Two-electron density-matrix bounds for triplet fluoronitrene (NF), (8e, 6o)

The bond length is set to 1.29 Å. H is the Coulomb Hamiltonian of 8 electrons in the 6 natural orbitals of a ³A₂ CASSCF/cc-pVDZ solution, with 4 inner orbitals (4 a₁) kept full. This finite model is defined by its integrals in double precision, and its lower bounds say nothing about the continuum.

Orbitals (C2v labels; main atomic weights):
1 (b₁), 2 (b₂): F 2pπ
3 (a₁): σ; F 2p 64%, N 2p 34%
4 (b₁), 5 (b₂): N 2pπ
6 (a₁): σ*; N 2p 53%, F 2p 26%

The determinant Φ with occupations |222110⟩ and unpaired spins up lies at −153.7763 hartree. E is H's lowest triplet eigenvalue, in millihartree (mEh) from there, and −E will be called the correlation energy. How closely does each positivity condition bound E, and what does it forbid?

Energy bounds are rounded outwards (lower ones down, upper ones up). The gaps and percentages that follow come from the printed numbers, and are rounded down where marked ≥.

⟨H⟩ is linear in the one- and two-electron density matrices (the moments), so its minimum under conditions that every state obeys is a lower bound, here certified in interval arithmetic. The minimizing moments are called the optimum. With annihilators a, occupations n = a†a and their total N, ⟨B†B⟩ ≥ 0 for any linear combination B of monomials aa (D), a†a† (Q) or a†a (G). For aaa (T1) or a†aa (T2), the three-electron terms cancel in ⟨B†B + BB†⟩ ≥ 0. With S_z = S = 1, the sum rules are ⟨X(N↑ − 5)⟩ = ⟨X(N↓ − 3)⟩ = ⟨XS₊⟩ = 0 for X = 1 or a†a. They fix 10 ↑↑, 15 ↑↓ and 3 ↓↓ electron pairs, and 0, 3 and 3 hole pairs. The 276 distinct moments fill blocks of these sizes.
operators | A₁ | A₂ | B₁ | B₂
D, Q, ΔS_z = 0 | 12 | 8 | 8 | 8
D, Q, ΔS_z = ±1 | 3 | 4 | 4 | 4
G, ΔS_z = 0 | 24 | 16 | 16 | 16
G, ΔS_z = ±1 | 12 | 8 | 8 | 8
T1, ΔS_z = ±1/2 | 22 | 24 | 22 | 22
T1, ΔS_z = ±3/2 | 4 | 8 | 4 | 4
T2, ΔS_z = ±1/2 | 78 | 72 | 78 | 78
T2, ΔS_z = ±3/2 | 22 | 24 | 22 | 22

H couples Φ by V = 236 mEh to a function with occupations |220112⟩ that lies Δ = 1927 above it, so those two alone reach about Δ/2 − √(V² + Δ²/4) = −28. Full CI (28 ³A₂ functions) gives a state Ψ with the leading weights |222110⟩ 0.972, |220112⟩ 0.012, |121211⟩ 0.0058, |211121⟩ 0.0058, |221111⟩ 0.0016, |112220⟩ 0.0013 and occupations 1.992, 1.992, 1.962, 1.008, 1.008, 0.039. Ψ proves E ≤ −53.0469 and is numerically exact, so a lower bound's gap to that is its own slack. Among cheaper upper bounds, CISD (18 functions) gives −50.5 and CISDT (27 functions) gives −53.014, with excitations counted by orbital occupations.

In the ladder, Pauli caps each spin orbital at one electron. An eigenvalue is the least value of a condition's mean square over B with coefficients of norm 1, and the last column has those below −10⁻⁵ of the next two conditions, at each optimum.
conditions | E ≥ | gap | gap over −E | seconds | eigenvalues
D | −3984 | 3930.9531 | 7410% | 0.1 | Q −2.9, G −8.5
D+Pauli | −3719 | 3665.9531 | 6911% | 0.1 | Q −0.95, G −4.7
DQ | −178.6 | 125.5531 | 237% | 0.2 | G −0.35, T1 −0.15
DG | −54.466 | 1.4191 | 2.7% | 0.3 | Q −0.0024, T1 −0.0016
DQG | −53.677 | 0.6301 | 1.2% | 0.4 | T1 −0.00017, T2 −0.00042
DQG+T1 | −53.593 | 0.5461 | 1.0% | 0.7 | T2 −0.00035
DQG+T2 | −53.0676 | 0.0207 | 0.039% | 2.5 | –
DQG+T1+T2 | −53.0676 | 0.0207 | 0.039% | 2.6 | –

D alone lets orbital 3 [σ] hold 2.87 electrons, and Pauli closes 6.7% of the D gap.

The D+Pauli optimum violates Q, for example on orbitals 1 [F 2pπ] and 4 [N 2pπ]. For B = a†₁↑a†₄↑, B†B = (1−n₁↑)(1−n₄↑) = 1 − n₁↑ − n₄↑ + n₁↑n₄↑ has the rounded mean 0.000 in Ψ, but −0.751 in that optimum. In all, Q closes 97% of the D+Pauli gap. Imposing this inequality alone gains next to nothing. All of Q on these 2 orbitals gives E ≥ −3688, or 0.9% of the gain from Q.

The DQ optimum violates G, for example on orbitals 1 [F 2pπ], 3 [σ], 4 [N 2pπ] and 6 [σ*]. Take B₁ = a†₆↑a₃↑, B₂ = a†₄↓a₁↓ and B₃ = a†₃↓a₆↓.
rounded mean of | Ψ | DQ
B₁†B₁ = n₃↑(1−n₆↑) = n₃↑ − n₃↑n₆↑ | 0.979 | 0.937
B₂†B₂ = n₁↓(1−n₄↓) = n₁↓ − n₁↓n₄↓ | 0.992 | 0.904
B₃†B₃ = (1−n₃↓)n₆↓ = n₆↓ − n₃↓n₆↓ | 0.017 | 0.062
B₁†B₂ = a†₃↑a₆↑a†₄↓a₁↓ = −a†₃↑a†₄↓a₆↑a₁↓ | −0.008 | −0.007
B₁†B₃ = a†₃↑a₆↑a†₃↓a₆↓ = a†₃↑a†₃↓a₆↓a₆↑ | −0.108 | −0.241
B₂†B₃ = a†₁↓a₄↓a†₃↓a₆↓ = a†₁↓a†₃↓a₆↓a₄↓ | 0.047 | 0.234
For B = B₁ − B₂ + 3B₃, the last column gives ⟨B†B⟩ = 0.937 + 0.904 + 9×0.062 + 2×0.007 − 6×0.241 − 6×0.234 = −0.437, against 1.210 in Ψ. In all, G closes 99.5% of the DQ gap. Imposing this 3×3 block alone gives E ≥ −158.0, or 16% of the gain from G. All of G on these 4 orbitals gives E ≥ −112.9, or 53% of that gain.

The DG optimum violates Q, for example on orbitals 3 [σ] and 6 [σ*]. For B = a†₃↑a†₆↑, B†B = (1−n₃↑)(1−n₆↑) = 1 − n₃↑ − n₆↑ + n₃↑n₆↑ has the rounded mean 0.0000 in Ψ, but −0.0010 in that optimum. In all, Q closes 56% of the DG gap. Imposing this inequality alone gives E ≥ −54.358, or 14% of the gain from Q. All of Q on these 2 orbitals gives E ≥ −54.210, or 32% of that gain.

The DQG optimum violates T1, for example on orbitals 1, 2 [F 2pπ], 3 [σ] and 6 [σ*]. Take B₁ = a₃↓a₂↓a₂↑, B₂ = a₃↓a₁↓a₁↑ and B₃ = a₆↓a₆↑a₃↓ (braces are anticommutators).
rounded mean of | Ψ | DQG
{B₁†, B₁} = n₂↑n₂↓n₃↓ + (1−n₂↑)(1−n₂↓)(1−n₃↓) = 1 − n₂↑ − n₂↓ − n₃↓ + n₂↑n₂↓ + n₂↑n₃↓ + n₂↓n₃↓ | 0.97647 | 0.97583
{B₂†, B₂} = n₁↑n₁↓n₃↓ + (1−n₁↑)(1−n₁↓)(1−n₃↓) | 0.97647 | 0.97583
{B₃†, B₃} = n₃↓n₆↑n₆↓ + (1−n₃↓)(1−n₆↑)(1−n₆↓) | 0.00043 | 0.00028
{B₁†, B₂} = [n₃↓ + (1−n₃↓)]a†₂↑a†₂↓a₁↓a₁↑ = a†₂↑a†₂↓a₁↓a₁↑ | 0.00020 | 0.00021
{B₁†, B₃} = [n₃↓ + (1−n₃↓)]a†₂↑a†₂↓a₆↓a₆↑ = a†₂↑a†₂↓a₆↓a₆↑ | −0.01410 | −0.01443
{B₂†, B₃} = [n₃↓ + (1−n₃↓)]a†₁↑a†₁↓a₆↓a₆↑ = a†₁↑a†₁↓a₆↓a₆↑ | −0.01410 | −0.01443
For B = B₁ + B₂ + 50B₃, the last column gives ⟨B†B + BB†⟩ = 0.97583 + 0.97583 + 2500×0.00028 + 2×0.00021 − 100×0.01443 − 100×0.01443 = −0.23392, against 0.20834 in Ψ. In all, T1 closes 13% of the DQG gap. Imposing this 3×3 block alone gives E ≥ −53.653, or 29% of the gain from T1. All of T1 on these 4 orbitals gives E ≥ −53.650, or 32% of that gain.

The DQG optimum violates T2, for example on orbitals 1 [F 2pπ], 4 [N 2pπ] and 6 [σ*]. Take B₁ = a†₁↑a₆↓a₄↓ and B₂ = a†₆↑a₄↓a₁↓.
rounded mean of | Ψ | DQG
{B₁†, B₁} = (1−n₁↑)n₄↓n₆↓ + n₁↑(1−n₄↓)(1−n₆↓) = n₁↑ − n₁↑n₄↓ − n₁↑n₆↓ + n₄↓n₆↓ | 0.97675 | 0.97611
{B₂†, B₂} = n₁↓n₄↓(1−n₆↑) + (1−n₁↓)(1−n₄↓)n₆↑ | 0.00021 | 0.00016
{B₁†, B₂} = [n₄↓ + (1−n₄↓)]a†₆↑a†₆↓a₁↓a₁↑ = a†₆↑a†₆↓a₁↓a₁↑ | −0.01410 | −0.01443
In the last column the cross term's size exceeds the Cauchy–Schwarz limit √(0.97611×0.00016) = 0.01250. For B = B₁ + 52B₂, ⟨B†B + BB†⟩ = 0.97611 + 2704×0.00016 − 104×0.01443 = −0.09197, against 0.07819 in Ψ. In all, T2 closes 97% of the DQG gap. Imposing this 2×2 block alone gives E ≥ −53.675, or 0.3% of the gain from T2. All of T2 on these 3 orbitals gives E ≥ −53.673, or 0.7% of that gain.

T2 closes 96% of the DQG+T1 gap. Its eigenvalue −0.00035 at that optimum belongs to B = 0.55 n₆↓a₃↓ + 0.52 a†₆↑a₆↓a₃↑ − 0.28 n₃↑a₃↓ + 0.22 n₆↑a₃↓ + 0.17 n₃↓a₆↓ + …

The optima's moments, here and above, are uncertified. In this selection, n with no arrow counts both spins, and S is an orbital's spin.
rounded mean of | Ψ | DQG+T1+T2 | DQG+T1 | DQG | DQ
n₁, n₂ | 1.992 | 1.992 | 1.992 | 1.991 | 1.903
n₃ | 1.962 | 1.962 | 1.961 | 1.961 | 1.876
n₄, n₅ | 1.008 | 1.008 | 1.008 | 1.008 | 1.096
n₆ | 0.039 | 0.039 | 0.040 | 0.040 | 0.125
a†₆↑a†₆↓a₃↓a₃↑ | −0.108 | −0.108 | −0.109 | −0.109 | −0.241
a†₆↑a†₆↓a₁↓a₁↑ | −0.014 | −0.014 | −0.014 | −0.014 | −0.014
S₄·S₅ | 0.247 | 0.247 | 0.246 | 0.246 | 0.211
S₃·S₆ | −0.008 | −0.008 | −0.009 | −0.009 | 0.000

So −53.0676 ≤ E ≤ −53.0469. CISD provably holds at least 50.5/53.677 ≥ 94.0% of the correlation energy by DQG, and 50.5/53.0676 ≥ 95.1% by DQG+T1+T2.